23 free fermions in a floor plan of ten rectangles

· · A · ·
B C D · ·
E F G H I
· · J · ·

The lettered columns are 1, 2, 1, 3 and 3 wide, and the rows, from the top, 2, 1, 1 and 2 high. Spinless fermions fill the lowest 23 levels λₙ of the continuum −∇² in their union, which has hard walls. Bound each level and the total energy. Is Weyl's two-term formula a bound?

Bounds are rounded outwards (lower ones down, upper ones up). Gaps and percentages come from the printed numbers.

With area 18, the Li–Yau bound on the sum is 2π×23²/18 ≥ 184.6. Cutting the region into rectangles, and freeing each side that isn't entirely wall, lowers every level. A rectangle's levels are π² times the sum of (half-waves/length)² along x and y:

piece | size | hard on | levels/π²
A | 1×2 | left, right, top | 1 + (1/4)² = 17/16; 1 + (3/4)² = 25/16; too high: 1 + (5/4)² = 41/16
BCEF | 3×2 | left, bottom, top | (1/6)² + (1/2)² = 5/18; (1/2)² + (1/2)² = 1/2; (5/6)² + (1/2)² = 17/18; (1/6)² + 1 = 37/36; (1/2)² + 1 = 5/4; (7/6)² + (1/2)² = 29/18; (5/6)² + 1 = 61/36; too high: (1/6)² + (3/2)² = 41/18
DG | 1×2 | no side | 0 + 0 = 0; 0 + (1/2)² = 1/4; 0 + 1 = 1; 1 + 0 = 1; 1 + (1/2)² = 5/4; 1 + 1 = 2; too high: 0 + (3/2)² = 9/4
HI | 6×1 | right, bottom, top | (1/12)² + 1 = 145/144; (1/4)² + 1 = 17/16; (5/12)² + 1 = 169/144; (7/12)² + 1 = 193/144; (3/4)² + 1 = 25/16; (11/12)² + 1 = 265/144; too high: (13/12)² + 1 = 313/144
J | 1×2 | left, right, bottom | 1 + (1/4)² = 17/16; 1 + (3/4)² = 25/16; too high: 1 + (5/4)² = 41/16

Hard partitions raise every level:

piece | size | levels/π²
A, J | 1×2 | 1 + (1/2)² = 5/4; 1 + 1 = 2; too high: 1 + (3/2)² = 13/4
BCDEFG | 4×2 | (1/4)² + (1/2)² = 5/16; (1/2)² + (1/2)² = 1/2; (3/4)² + (1/2)² = 13/16; (1/4)² + 1 = 17/16; (1/2)² + 1 = 5/4; 1 + (1/2)² = 5/4; (3/4)² + 1 = 25/16; (5/4)² + (1/2)² = 29/16; 1 + 1 = 2; (1/4)² + (3/2)² = 37/16; (1/2)² + (3/2)² = 5/2; (3/2)² + (1/2)² = 5/2; too high: (5/4)² + 1 = 41/16
HI | 6×1 | (1/6)² + 1 = 37/36; (1/3)² + 1 = 10/9; (1/2)² + 1 = 5/4; (2/3)² + 1 = 13/9; (5/6)² + 1 = 61/36; 1 + 1 = 2; (7/6)² + 1 = 85/36; too high: (4/3)² + 1 = 25/9

Crouzeix–Raviart levels μₙ on triangles of diameter at most h give 1/λₙ ≤ 1/μₙ + (0.1893h)² (Liu). This proves λ₂₅ ≥ 25.1, which lets the Lehmann–Goerisch method turn 24 piecewise polynomial Ritz functions into lower bounds. Level by level, there are four lower bounds and two upper ones:

n | ≥ cut | ≥ enclosing 10×6 box | ≥ Liu | ≥ Lehmann | ≤ Ritz | ≤ partitioned
1 | 0 | 0.37 | 2.93 | 2.9518 | 2.9519 | 3.09
2 | 2.46 | 0.66 | 4.46 | 4.5144 | 4.5145 | 4.94
3 | 2.74 | 1.16 | 7.03 | 7.1308 | 7.1309 | 8.02
4 | 4.93 | 1.19 | 8.51 | 8.6641 | 8.6643 | 10.15
5 | 9.32 | 1.49 | 10.00 | 10.1081 | 10.1082 | 10.49
6 | 9.86 | 1.85 | 10.43 | 10.5606 | 10.5607 | 10.97
7 | 9.86 | 1.98 | 10.83 | 10.9503 | 10.9505 | 12.34
8 | 9.93 | 2.56 | 10.90 | 11.0245 | 11.0246 | 12.34
9 | 10.14 | 2.67 | 11.59 | 11.7448 | 11.7449 | 12.34
10 | 10.48 | 2.74 | 12.13 | 12.3023 | 12.3025 | 12.34
11 | 10.48 | 2.86 | 12.19 | 12.3251 | 12.3252 | 12.34
12 | 10.48 | 3.35 | 13.37 | 13.5552 | 13.5553 | 14.26
13 | 11.58 | 3.56 | 14.01 | 14.2275 | 14.2277 | 15.43
14 | 12.33 | 3.82 | 15.09 | 15.3720 | 15.3722 | 16.73
15 | 12.33 | 4.04 | 15.54 | 15.8254 | 15.8257 | 17.89
16 | 13.22 | 4.48 | 16.95 | 17.2670 | 17.2673 | 19.74
17 | 15.42 | 4.64 | 17.03 | 17.3325 | 17.3328 | 19.74
18 | 15.42 | 4.78 | 18.43 | 18.7404 | 18.7411 | 19.74
19 | 15.42 | 4.93 | 19.37 | 19.7387 | 19.7394 | 19.74
20 | 15.90 | 5.11 | 20.77 | 21.2671 | 21.2682 | 22.83
21 | 16.72 | 5.27 | 21.10 | 21.5457 | 21.5483 | 23.31
22 | 18.16 | 5.93 | 22.78 | 23.2394 | 23.2488 | 24.68
23 | 19.73 | 5.96 | 23.23 | 23.7303 | 23.7428 | 24.68

Below, bracketing sums the cut and partitioned columns, and the finer Liu row and the last row sum theirs. The other rows are separate runs. Rows with a polynomial degree use Lehmann–Goerisch and Ritz, on meshes that are plain or graded towards the re-entrant corners. Liu's totals are compared with the last upper bound.

method | size | total ≥ | total ≤ | gap/upper | time
bracketing | 5 and 4 pieces | 256 | 349 | 27% | –
Liu, h = 0.53 | 612 edges | 258.1 | – | 20% | 0.1 s
Liu, h = 0.13 | 10224 edges | 318.6 | – | 1.7% | 1.9 s
degree 2 | 181 functions | no bound, as Ritz value 24 is 27.88 | 348.1 | – | 20 ms
degree 3 | 433 functions | 309 | 327 | 5.5% | 70 ms
degree 3, graded | 895 functions | 315.2 | 325.2 | 3.1% | 0.1 s
degree 5, graded | 3881 functions | 324.118 | 324.148 | 0.0093% | 0.4 s

With perimeter 32, Weyl's (18λ − 32√λ)/(4π) = n − 1/2 gives 3.83, 5.04, 6.16, 7.22, 8.25, 9.25, 10.2, 11.2, 12.1, 13.1, 14.0, 14.9, 15.8, 16.7, 17.6, 18.5, 19.3, 20.2, 21.1, 21.9, 22.8, 23.7, 24.5. It is over 0.6% too high for n = 1, 2, 8, 9, 10, 11, 12, 13, 14, 15, 16, 17, 18, 19, 20, 21, 22 and 23 and over 0.6% too low for n = 3, 4, 5, 6 and 7, so it bounds the levels from neither side. Its total is 337.